Certified bond orders and spin correlations of 1-phenylbutadiene in the extended Hubbard model

The molecule is C₁₀H₁₀, with the SMILES C=CC=Cc1ccccc1. Its 10 carbons, numbered in that order, have one π orbital each, and the 10 bonds are 1–2–…–10 and 5–10. The Hamiltonian is H = −t Σ hᵢⱼ + U Σ nᵢ↑nᵢ↓ + V Σ (nᵢ − 1)(nⱼ − 1), where hᵢⱼ = Σσ (c†ᵢσ cⱼσ + h.c.) hops along a bond. Here t = 1, U = 3 and V = 0.5 on the bonds, so energies are in units of t.

Consider the lowest state of this finite lattice model with 10 π electrons and total spin S = Sᶻ = 0, or the equal mixture if there are several. We bound its expectation values of 11 local operators X, such as h₁₂, n₁↑n₁↓ and S₁·S₂. A bond's order is ⟨hᵢⱼ⟩/2.

Bounds are rounded outwards (lower ones down, upper ones up, after a tiny safety margin that can shift even round values). Ratios and percentages come from the printed numbers.

The Hückel levels are ±2.154, ±1.650, ±1.188, ±1 and ±0.474, so 10 free electrons close a shell below a gap of 0.948. Atom by atom, the frontier orbitals are (0.53, 0.25, −0.41, −0.45, 0.20, 0.27, −0.07, −0.30, −0.07, 0.27) at −0.474 and (0.53, −0.25, −0.41, 0.45, 0.20, −0.27, −0.07, 0.30, −0.07, −0.27) at 0.474. A Lanczos vector of spin 0 over 63,504 determinants shows that the lowest singlet has ⟨H⟩ ≤ −7.7607, against −6.7495 for the best determinant found, a correlation energy of 1.0112. So that singlet's ⟨X⟩ lies between the least and greatest values over all moments that obey its ceiling on ⟨H⟩, make ⟨A†B⟩ a positive semidefinite matrix, and have ⟨A†Z⟩ = 0 for Z = Σnᵢ − 10 and the total Sᶻ and S⁺. They are also invariant under spin rotations, particle–hole conjugation and the symmetry (6↔10, 7↔9). A and B run over 1, cᵢσ, nᵢ, nᵢ↑nᵢ↓, cᵢ↑cᵢ↓ and the spins Sᵢ and the families below, together with adjoints, spin-rotated images and i ↔ j.

level | added | moments | ⟨H⟩ ≥ | room under the ceiling | room/correlation energy | seconds for all X
1 | nᵢ↓cᵢ↑ on the 10 atoms | 192 | −9.0894 | 1.3287 | 131% | 2.0
2 | c†c and cc on all 45 pairs (the D, Q and G conditions); Sᶻᵢcⱼ↑ + S⁻ᵢcⱼ↓ on the 10 bonds | 1063 | −7.9373 | 0.1766 | 17% | 60
3 | nᵢcⱼ↑ on the 10 bonds; c†ⱼ↓cᵢ↑cᵢ↓ on the 10 bonds; Sᶻᵢcₖ↑ + S⁻ᵢcₖ↓ on the 11 pairs i, k two bonds apart | 1809 | −7.8468 | 0.0861 | 8.5% | 150
4 | stationarity conditions, ⟨[H, A†B]⟩ = 0, true of any eigenstate, for A and B of the form cᵢ↑ or nᵢ↓cᵢ↑ | 1841 | −7.8439 | 0.0832 | 8.2% | 150

Each end of each interval on ⟨X⟩ has its own verified certificate.

X | free electrons | level 1 | level 2 | level 3 | level 4 | symmetry-averaged trial state
h₁₂ | 1.751 | [−0.36, 2.01] | [0.92, 1.88] | [1.122, 1.795] | [1.281, 1.635] | 1.542
h₂₃ | 0.954 | [−0.62, 1.97] | [0.28, 1.40] | [0.437, 1.232] | [0.599, 1.095] | 0.805
h₃₄ | 1.605 | [−0.47, 2.01] | [0.87, 1.79] | [1.055, 1.709] | [1.177, 1.584] | 1.457
h₄₅ | 0.873 | [−0.64, 1.93] | [0.27, 1.30] | [0.415, 1.144] | [0.554, 1.010] | 0.738
h₅₆ | 1.199 | [0.04, 1.42] | [0.79, 1.30] | [0.904, 1.257] | [0.970, 1.196] | 1.128
h₁₂ − h₄₅ | 0.878 | [−1.66, 2.38] | [−0.11, 1.40] | [0.166, 1.227] | [0.364, 1.011] | 0.804
n₁↑n₁↓ | 0.250 | [−0.01, 0.46] | [0.039, 0.212] | [0.059, 0.182] | [0.092, 0.138] | 0.117
n₅↑n₅↓ | 0.250 | [0.01, 0.45] | [0.094, 0.252] | [0.118, 0.231] | [0.149, 0.207] | 0.177
S₁·S₂ | −0.287 | [−0.75, 0.75] | [−0.62, −0.24] | [−0.580, −0.316] | [−0.514, −0.361] | −0.475
S₁·S₃ | 0.000 | [−0.73, 0.73] | [−0.14, 0.17] | [−0.050, 0.149] | [−0.033, 0.132] | 0.076
S₄·S₅ | −0.071 | [−0.72, 0.72] | [−0.34, 0.07] | [−0.276, 0.015] | [−0.247, 0.002] | −0.101

Level 2 proves that the interaction lowers ⟨n₁↑n₁↓⟩. Level 3 proves that bond 1–2 has a higher order than 4–5, that the interaction lowers ⟨S₁·S₂⟩ and that the interaction lowers ⟨n₅↑n₅↓⟩. No level proves that the spins on atoms 1 and 3 are ferromagnetically correlated, as in the trial state. Subtracting level 4's intervals of h₁₂ and h₄₅ would give [0.271, 1.081], 1.25 times as wide as bounding the difference itself. Stationarity narrows the intervals by 14% for S₄·S₅ up to 63% for n₁↑n₁↓.

A worse trial state raises the ceiling. At level 3 the interval for h₄₅ then grows like this:

ceiling raised by | room | interval | width/√room
0 | 0.0861 | [0.415, 1.144] | 2.5
0.09 | 0.1761 | [0.257, 1.290] | 2.5
0.3 | 0.3861 | [0.006, 1.507] | 2.4
1 | 1.0861 | [−0.522, 1.857] | 2.3

From the first row to the third, the width goes as the room to the power 0.48, near the ½ expected if the least energy at fixed ⟨X⟩ is quadratic in ⟨X⟩.